A donor off centre in a square quantum well in a magnetic field

An electron between hard walls at z = 0 and 0.75 has H = ½(p + A)² − 1/r, with r measured from z = 0.1875 on the axis, and A = 0.25(−y, x), in effective atomic units. In the continuum, enclose E, the lowest level with L_z = 0, measured from (8/9)π² + 0.25.

Bounds are rounded outwards (lower ones down, upper ones up), with the costs Δ rounded down, and θ and the lowest K up. Percentages come from the printed bounds, and the one after “at most” is rounded up.

With ρ the distance in the plane, 1/r ≤ 1/ρ, and dropping the diamagnetic term gives the two-dimensional level n = 1/2, E ≥ −2 − 0.25, the last term being B(L_z − 1)/2.

Subband n is sin(nπz/0.75). The next six subbands, 2, 3, 4, 5, 6 and 7, cost 3, 8, 15, 24, 35 and 48 times (8/9)π² more than the lowest, or at least Δ = 26.3, 70.1, 131, 210, 307 and 421. Hydrogen's ground state and the diamagnetic inequality give ⟨1/r⟩ ≤ √(2⟨K⟩) for the whole kinetic energy K. The ratio of that bound to K's excess over the threshold falls as K grows. So in the higher subbands it is greatest at their lowest K, about 35.4, where it's √70.8/26.3 ≤ θ = 0.32. So 0.68Δ is left after the attraction. Let V(ρ) be the elements of 1/r from the lowest subband, with V₁ the diagonal one. Keeping that subband alone, the planar well of depth V₁ bounds E from above. Completing a square with each higher subband's remaining cost gives the deeper well W = V₁ + ΣV²/(0.68Δ), which bounds it from below. The table shows three of the V. Its W sums five, unrounded, and charges the rest of the variance to the sixth Δ.
ρ | 1/ρ | V₁ | V to 2 | V to 3 | V to 4 | variance of 1/r | W | 0.69/ρ + 0.49 + 0.03125ρ²
0.03 | 33.3 | 8.52 | 6.0 | 2.3 | −0.87 | 60 | 10.8 | 23.5
0.05 | 20.0 | 7.17 | 4.3 | 1.2 | −0.72 | 25 | 8.27 | 14.3
0.08 | 12.5 | 5.94 | 2.9 | 0.51 | −0.53 | 9.8 | 6.42 | 9.12
0.1 | 10.0 | 5.36 | 2.3 | 0.27 | −0.42 | 5.9 | 5.66 | 7.39
0.2 | 5.00 | 3.65 | 0.91 | −0.077 | −0.13 | 0.86 | 3.70 | 3.94
0.3 | 3.33 | 2.76 | 0.44 | −0.086 | −0.041 | 0.20 | 2.77 | 2.79
0.5 | 2.00 | 1.83 | 0.14 | −0.044 | −0.0029 | 0.022 | 1.84 | 1.88
0.8 | 1.25 | 1.20 | 0.042 | −0.016 | 0.0013 | 0.0020 | 1.20 | 1.37
1 | 1.00 | 0.975 | 0.023 | −0.0088 | 0.0010 | 6.0e-4 | 0.975 | 1.21
2 | 0.500 | 0.497 | 0.0031 | −0.0013 | 2.2e-4 | 1.1e-5 | 0.497 | 0.960
The last column is proved to exceed W, so E ≥ −0.25 − 0.49 − 0.69²/(2·0.5²) ≥ −1.70. The mean squared separation along z is 0.5625·(7/48 − 0.5/π²) ≈ 0.0535, so far out V₁ ≈ 1/ρ − 0.0268/ρ³.

Fine staircases put V₁'s level between −1.2870 and −1.2826, so E ≤ −1.2826. All the V² add up to the variance of 1/r in the lowest subband, so W's sum can stop after a few terms, with the remainder charged to the next Δ:
terms | next Δ | lower | gap/binding | seconds
0 | 26.3 | −1.3360 | 4.2% | 0.4
1 | 70.1 | −1.3245 | 3.3% | 0.4
2 | 131 | −1.3218 | 3.1% | 0.4
3 | 210 | −1.3207 | 3.0% | 0.4
5 | 421 | −1.3201 | 2.9% | 0.5
So one subband misses at most 3.0% of the binding energy, which is taken at the upper bound. The staircases' own error is 12% of the last gap.

The one-subband state has ⟨ρ⟩ ≈ 0.773 and ⟨V₁⟩ ≈ 1.77, and ⟨V²⟩/Δ is 0.52/26.3 ≈ 0.020 for 2, 0.044/70.1 ≈ 6.3e-4 for 3, 0.013/131 ≈ 9.9e-5 for 4, 0.057/210 ≈ 2.7e-4 for 5 and 0.051/307 ≈ 1.7e-4 for 6 (uncertified).

Scaling the whole geometry, with each E measured from its own subband:
width | θ | lower | upper | gap/binding
0.225 | 0.096 | −1.73590 | −1.72899 | 0.40%
0.45 | 0.2 | −1.5014 | −1.4841 | 1.2%
0.6 | 0.26 | −1.3981 | −1.3718 | 1.9%
0.75 | 0.32 | −1.3201 | −1.2826 | 2.9%
0.9 | 0.39 | −1.2616 | −1.2091 | 4.3%